A particle in a polyiamond of 33 triangles

·· ▼A ▲B ·· ▲C ·· ▲D ▼E ··
·· ▲F ▼G ▲H ▼I ▲J ▼K ▲L ▼M
▲N ▼O ▲P ▼Q ▲R ▼S ▲T ▼U ··
▼V ▲W ▼X ▲Y ▼Z ▲a ▼b ·· ··
·· ▼c ▲d ▼e ▲f ▼g ·· ·· ··

These equilateral triangles of side 1 are joined along their common edges. Bound the lowest eigenvalue λ₁ of the continuum −∇² with hard walls. How fast do the bounds converge?

Bounds are rounded outwards (lower ones down, upper ones up), and the tabulated levels μ are rounded down. Gaps and errors come from the printed numbers.

The area is 33√3/4, so Faber–Krahn gives λ₁ ≥ 1.271. Along the three lattice directions, chord lengths ℓ are at most (5, 5, 4) in R and Z; (5, 4, 4) in H, Q, Y and a; (4, 4, 4) in P and X. Each chord costs at least π²/ℓ², |∇ψ|² is 2/3 of the three squared derivatives' sum, and no triangle, listed or not, has a smaller Σ1/ℓ² than the first, so λ₁ ≥ (2π²/3)(1/25 + 1/25 + 1/16) ≥ 0.9376.

Crouzeix–Raviart functions are linear on each triangle and match only at edge midpoints. Their lowest level μ obeys μu = 16u − 4s, where s sums u over the other edges of an edge's two triangles. By Collatz–Wielandt, the largest s/u for any positive u on the 40 inner edges bounds μ from below:

edge | u | s | s/u ≤
AB | 6 | 20 | 3.334
BG | 20 | 6 + 24 + 42 = 72 | 3.600
CI | 26 | 48 + 46 = 94 | 3.616
DE | 6 | 19 | 3.167
DK | 19 | 6 + 39 + 24 = 69 | 3.632
FG | 24 | 20 + 26 + 42 = 88 | 3.667
FO | 26 | 24 + 24 + 47 = 95 | 3.654
GH | 42 | 20 + 24 + 48 + 62 = 154 | 3.667
HI | 48 | 26 + 42 + 62 + 46 = 176 | 3.667
HQ | 62 | 42 + 48 + 65 + 71 = 226 | 3.646
IJ | 46 | 26 + 48 + 39 + 54 = 167 | 3.631
JK | 39 | 19 + 46 + 54 + 24 = 143 | 3.667
JS | 54 | 46 + 39 + 65 + 47 = 197 | 3.649
KL | 24 | 19 + 39 + 12 + 17 = 87 | 3.625
LM | 12 | 24 + 17 = 41 | 3.417
LU | 17 | 24 + 12 + 25 = 61 | 3.589
NO | 24 | 26 + 13 + 47 = 86 | 3.584
NV | 13 | 24 + 21 = 45 | 3.462
OP | 47 | 26 + 24 + 65 + 57 = 172 | 3.660
PQ | 65 | 62 + 47 + 57 + 71 = 237 | 3.647
PX | 57 | 47 + 65 + 42 + 55 = 209 | 3.667
QR | 71 | 62 + 65 + 65 + 66 = 258 | 3.634
RS | 65 | 54 + 71 + 66 + 47 = 238 | 3.662
RZ | 66 | 71 + 65 + 58 + 48 = 242 | 3.667
ST | 47 | 54 + 65 + 25 + 27 = 171 | 3.639
TU | 25 | 17 + 47 + 27 = 91 | 3.640
Tb | 27 | 47 + 25 + 27 = 99 | 3.667
VW | 21 | 13 + 42 + 21 = 76 | 3.620
WX | 42 | 57 + 21 + 21 + 55 = 154 | 3.667
Wc | 21 | 21 + 42 + 12 = 75 | 3.572
XY | 55 | 57 + 42 + 58 + 43 = 200 | 3.637
YZ | 58 | 66 + 55 + 43 + 48 = 212 | 3.656
Ye | 43 | 55 + 58 + 21 + 21 = 155 | 3.605
Za | 48 | 66 + 58 + 27 + 24 = 175 | 3.646
ab | 27 | 27 + 48 + 24 = 99 | 3.667
ag | 24 | 48 + 27 + 13 = 88 | 3.667
cd | 12 | 21 + 21 = 42 | 3.500
de | 21 | 43 + 12 + 21 = 76 | 3.620
ef | 21 | 43 + 21 + 13 = 77 | 3.667
fg | 13 | 24 + 21 = 45 | 3.462

So μ ≥ 16 − 4×11/3 = 4/3, from FG, GH, HI, JK, PX, RZ, Tb, WX, ab, ag and ef. Liu's bound 1/λ₁ ≤ 1/μ + (0.1893h)² allows for what such functions miss on triangles of side h. With h = 1 it gives λ₁ ≥ 1.272. From above, take a continuous piecewise linear ψ with these values on the lattice with h = 1/2, where dots lie on the wall:

     ·   ·   ·       ·       ·   ·   ·
       ·   0   ·   ·   ·   ·   0   ·
         ·   2   ·   3   ·   2   ·   ·   ·
       ·   5   8   9   8   6   4   1   ·
     ·   6  11  14  14  11   7   3   ·
   ·   6  12  16  17  15  11   5   ·
 ·   4  10  15  18  17  13   7   ·
   ·   6  12  15  16  13   7   ·
     ·   6  10  12  11   6   ·
       ·   4   6   6   4   ·
         ·   ·   ·   ·   ·

With Σψ² = 4720 and Σψψ′ = 12766 over neighbouring pairs, λ₁ ≤ 32(14160 − 12766)/(14160 + 12766) ≤ 1.657. On finer meshes, the same two methods give:

h | edges | μ | lower | upper | gap/upper | time
1/2 | 179 | 1.5088 | 1.4886 | 1.6456 | 9.5% | 20 ms
1/4 | 754 | 1.5432154 | 1.53790 | 1.59340 | 3.5% | 40 ms
1/8 | 3092 | 1.55639 | 1.55503 | 1.57584 | 1.3% | 90 ms
1/16 | 12520 | 1.5616375 | 1.561296 | 1.569485 | 0.52% | 1.1 s (also bounding λ₂ to λ₅)

Given λ₂ ≥ 3.49 from the last mesh, Lehmann–Goerisch with 2413 quartic functions narrows this to 1.565356 ≤ λ₁ ≤ 1.565390.

Against λ₁ ≈ 1.565373, halving h divides the lower bound's error by 2.79, 2.66 and 2.54 in turn, and the upper bound's by 2.86, 2.68 and 2.55. The widest corners are 300°, where ψ grows as r^(3/5), so the factor should tend to 2^(6/5) = 2.30 rather than 4.